The second gap of the optical superlattice cos 2x − 0.5 cos 4x − cos 6x

An atom on the infinite line has H = −d²/dx² + V with V = cos 2x − 0.5 cos 4x − cos 6x, of period π, in recoil units. Bound the gap between bands 2 and 3.

Bounds are rounded outwards (lower ones down, upper ones up). Percentages, and bounds on the gap for this V, come from the printed numbers.

V is even, so by Floquet theory gap n lies between the levels aₙ and bₙ that grow out of cos nx and sin nx. Here they are a₂ and b₂, of period π. Subdividing the period proves V ≥ v = −1.43, against −2.5 from the amplitudes alone.

a₂ is the second level among 1, cos 2x, cos 4x, …, where
V × 1 = cos 2x − 0.5 cos 4x − cos 6x
V cos 2x = 0.5 − 0.25 cos 2x − 0.25 cos 6x − 0.5 cos 8x
V cos 4x = −0.25 + 0.5 cos 6x − 0.25 cos 8x − 0.5 cos 10x
Twice the mean of f(H − E)g, for f and g up to cos 4x, is the matrix

  [−2E, 1, −0.5]
  [1, 3.75 − E, 0]
  [−0.5, 0, 16 − E]

At E = 3.879 its pivots in Gaussian elimination (exact in sign) are −7.76, −0.000101 and 53.4. As two are negative, min–max gives a₂ < 3.879. On the omitted waves H − E ≥ q² + v − E, where q ≥ 6 is the wave number. So the Schur complement is at least the matrix minus Σ uuᵀ/(q² + v − E), with u each wave's column of couplings. For the lower bound take E = 3.869:

omitted | u | denominator
cos 6x | (−1, −0.25, 0.5) | 36 − 1.43 − 3.869 = 30.701
cos 8x | (0, −0.5, −0.25) | 64 − 1.43 − 3.869 = 58.701
cos 10x | (0, 0, −0.5) | 100 − 1.43 − 3.869 = 94.701

The entries that change are
(1, 1): −7.738 − 1/30.701 ≈ −7.7706
(1, 2): 1 − 0.25/30.701 ≈ 0.9919
(1, 3): −0.5 + 0.5/30.701 ≈ −0.4837
(2, 2): −0.119 − 0.0625/30.701 − 0.25/58.701 ≈ −0.1253
(2, 3): 0 + 0.125/30.701 − 0.125/58.701 ≈ 0.0019
(3, 3): 12.131 − 0.25/30.701 − 0.0625/58.701 − 0.25/94.701 ≈ 12.1192

The pivots become −7.77, 0.00131 and 9.42. As only one is negative, a₂ ≥ 3.869.

b₂ is the lowest level among sin 2x, sin 4x, sin 6x, …, where
V sin 2x = 0.25 sin 2x + sin 4x − 0.25 sin 6x − 0.5 sin 8x
V sin 4x = sin 2x + 0.5 sin 6x − 0.25 sin 8x − 0.5 sin 10x
V sin 6x = −0.25 sin 2x + 0.5 sin 4x + 0.5 sin 8x − 0.25 sin 10x − 0.5 sin 12x
Up to sin 6x the matrix is

  [4.25 − E, 1, −0.25]
  [1, 16 − E, 0.5]
  [−0.25, 0.5, 36 − E]

At E = 4.163 its pivots are 0.0870, 0.343 and −2.09. As one is negative, b₂ < 4.163. For the lower bound take E = 4.158:

omitted | u | denominator
sin 8x | (−0.5, −0.25, 0.5) | 64 − 1.43 − 4.158 = 58.412
sin 10x | (0, −0.5, −0.25) | 100 − 1.43 − 4.158 = 94.412
sin 12x | (0, 0, −0.5) | 144 − 1.43 − 4.158 = 138.412

The entries that change are
(1, 1): 0.092 − 0.25/58.412 ≈ 0.0877201
(1, 2): 1 − 0.125/58.412 ≈ 0.9978600
(1, 3): −0.25 + 0.25/58.412 ≈ −0.2457201
(2, 2): 11.842 − 0.0625/58.412 − 0.25/94.412 ≈ 11.8382820
(2, 3): 0.5 + 0.125/58.412 − 0.125/94.412 ≈ 0.5008160
(3, 3): 31.842 − 0.25/58.412 − 0.0625/94.412 − 0.25/138.412 ≈ 31.8352519

The pivots become 0.0877, 0.487 and 8.85. As none is negative, b₂ ≥ 4.158.

So 0.279 ≤ b₂ − a₂ ≤ 0.294. With other numbers of waves in each sector:

waves | a₂ | b₂ | uncertainty/gap | time
2 | [3.8698, 3.8790] | [4.1587, 4.1656] | 5.6% | 2 ms
3 | [3.8699, 3.8786] | [4.1589, 4.1629] | 4.4% | 2 ms
4 | [3.8702, 3.8744] | [4.159083, 4.159105] | 1.5% | 3 ms
5 | [3.87037075, 3.87037129] | [4.15908414, 4.15908456] | 0.00033% | 3 ms

The gap therefore lies in [0.28871285, 0.28871381].

Perturbatively, a₂ − b₂ is about twice the amplitude for scattering from wave number −2 to 2. Keeping only forward steps:
−2 → 0 → 2: 0.5×0.5/4 ≈ 0.0625
−2 → 2: −0.25
Twice their sum is about −0.375, which is 1.30 times the true value.

Changing one amplitude:

amplitude of cos 6x | a₂ − b₂
1 | [−0.440, −0.439]
0 | [−0.365, −0.364]
−0.5 | [−0.327, −0.326]
−1 | [−0.289, −0.288]
−2 | [−0.213, −0.212]
−3 | [−0.139, −0.138]